13 repelling beads joined by 24 springs

Classical beads a to m move in a plane. Each of the springs ab, ae, ai, ak, bc, bf, bj, cd, cl, de, dm, ef, eh, fg, fk, gh, gj, gm, hi, hk, ij, il, jk, lm has the energy r²/2, and each of the 78 pairs of beads adds 1/r², r being their distance. Springs can cross. Enclose the lowest energy E₀.

Bounds are rounded outwards (lower ones down, upper ones up), the best c down, and energies in other dimensions up. Unless stated otherwise, gaps come from the printed bounds, and shares of the gap are rounded so that they add up.

For any w > 0, 1/r² ≥ m(w) − wr²/2 with m = √(2w), and equality at w = 2/r⁴. Giving each pair a weight w leaves Σ m(w) plus a quadratic form in the positions, with the matrix Ω = L − L(w), where L is the springs' graph Laplacian and L(w) that of the weights. So Ω ⪰ 0 proves E₀ ≥ Σ m(w).

Equal weights. The degrees are 4, 4, 3, 3, 4, 4, 4, 4, 4, 4, 4, 3, 3, and det(λ − L) = λ(λ³ − 13λ² + 46λ − 39)(λ³ − 11λ² + 38λ − 41)²(λ³ − 13λ² + 54λ − 71). Its lowest nonzero root, 1.2423, must cover the eigenvalue 13w of L(w), so w = 0.09556 (rounded down) and E₀ ≥ 34.09.

Paths. There are 24, 38, 16 pairs at graph distances D = 1, 2, 3. Try w = c/D⁴. By Cauchy–Schwarz a pair's r² is at most D times the sum of r² along a shortest path, so it loads each spring there by c/D³, shared equally among such paths. The loads, divided by c, are
bc de gm il: 1 + 5/8 + 3/27 = 1.7361
ae ai bf bj eh fg gj hi: 1 + 3/8 + (19/9)/27 = 1.4532
cd cl dm lm: 1 + 3/8 + 2/27 = 1.4491
ab ef gh ij: 1 + 3/8 + (10/9)/27 = 1.4162
ak fk hk jk: 1 + 2/8 + (5/3)/27 = 1.3117
Loads up to 1 keep Ω ⪰ 0, so c ≈ 0.5760. The unrounded c gives m ≈ 1.0733, 0.2683, 0.1193 and E₀ ≥ 37.86. Testing Ω directly allows c = 0.7135, for 42.14.

Free weights. E is convex in the Gram matrix of the beads, so its minimum in 12 dimensions is easy to find, and its unrounded distances give the best w, here rounded down.
pairs | D | r | w | m | r in 2D
ab ef gh ij | 1 | 1.377 | 0.556 | 1.0545 | 0.98–1.12
ae ai bf bj eh fg gj hi | 1 | 1.425 | 0.485 | 0.9849 | 1.13–2.23
ak fk hk jk | 1 | 1.339 | 0.622 | 1.1153 | 0.96–1.79
bc de gm il | 1 | 1.507 | 0.387 | 0.8798 | 1.41–1.77
cd cl dm lm | 1 | 1.385 | 0.543 | 1.0421 | 1.07–1.62
ac df hm jl | 2 | 2.202 | 0.0851 | 0.4126 | 2.42–2.74
ad al cf cj dh fm hl jm | 2 | 2.407 | 0.0595 | 0.3450 | 2.16–3.52
af aj fh hj | 2 | 1.724 | 0.226 | 0.6723 | 0.98–1.81
ah fj | 2 | 1.663 | 0.261 | 0.7225 | 1.01–2.50
bd bl ce ci dg em gl im | 2 | 2.168 | 0.0905 | 0.4254 | 1.30–2.68
be bi eg gi | 2 | 1.879 | 0.16 | 0.5657 | 1.03–2.03
bg ei | 2 | 2.016 | 0.12 | 0.4899 | 1.12–3.03
bk ek gk ik | 2 | 1.835 | 0.176 | 0.5933 | 1.95–2.69
cm dl | 2 | 1.845 | 0.172 | 0.5865 | 1.12–2.55
ag bh ej fi | 3 | 2.291 | 0.0725 | 0.3808 | 1.03–2.99
am ch dj fl | 3 | 2.813 | 0.0319 | 0.2526 | 1.98–3.89
bm cg di el | 3 | 2.448 | 0.0557 | 0.3338 | 1.16–3.43
ck dk kl km | 3 | 3.016 | 0.0241 | 0.2195 | 3.28–4.18
Ω has the diagonal 0.831, 1.162, 0.858, 0.858, 1.162, 0.831, 1.162, 0.831, 1.162, 0.831, 0.712, 0.858, 0.858, and exact elimination finds only the positive pivots 0.831, 0.924, 0.501, 0.537, 0.343, 0.138, 0.628, 0.280, 0.05, 0.01, 0.002, 0.008. So E₀ ≥ 47.72. Weights of 14 digits (0.01 s) give 47.75, and with the best of 150 descents in 2D,
47.75 ≤ E₀ ≤ 57.39.

Relative to the upper bound, the gap is 41% with equal weights, 34% with paths, 27% with the best c and 17% with free weights. The relaxed optimum spans 4 dimensions (numerically), with Σx² = 11.4, 5.12, 5.12, 3.30 along its principal axes. The trial has Σx² = 19.9, 11.8. Of the gap, from unrounded values, 4.2% is the quadratic form Ω, and the tangents lose 95.8%, led by the rows of ae (17.2%), af (10.0%) and ag (7.8%). The best energies found in 1D (104.89) and in 3D (50.49) obey the same bound.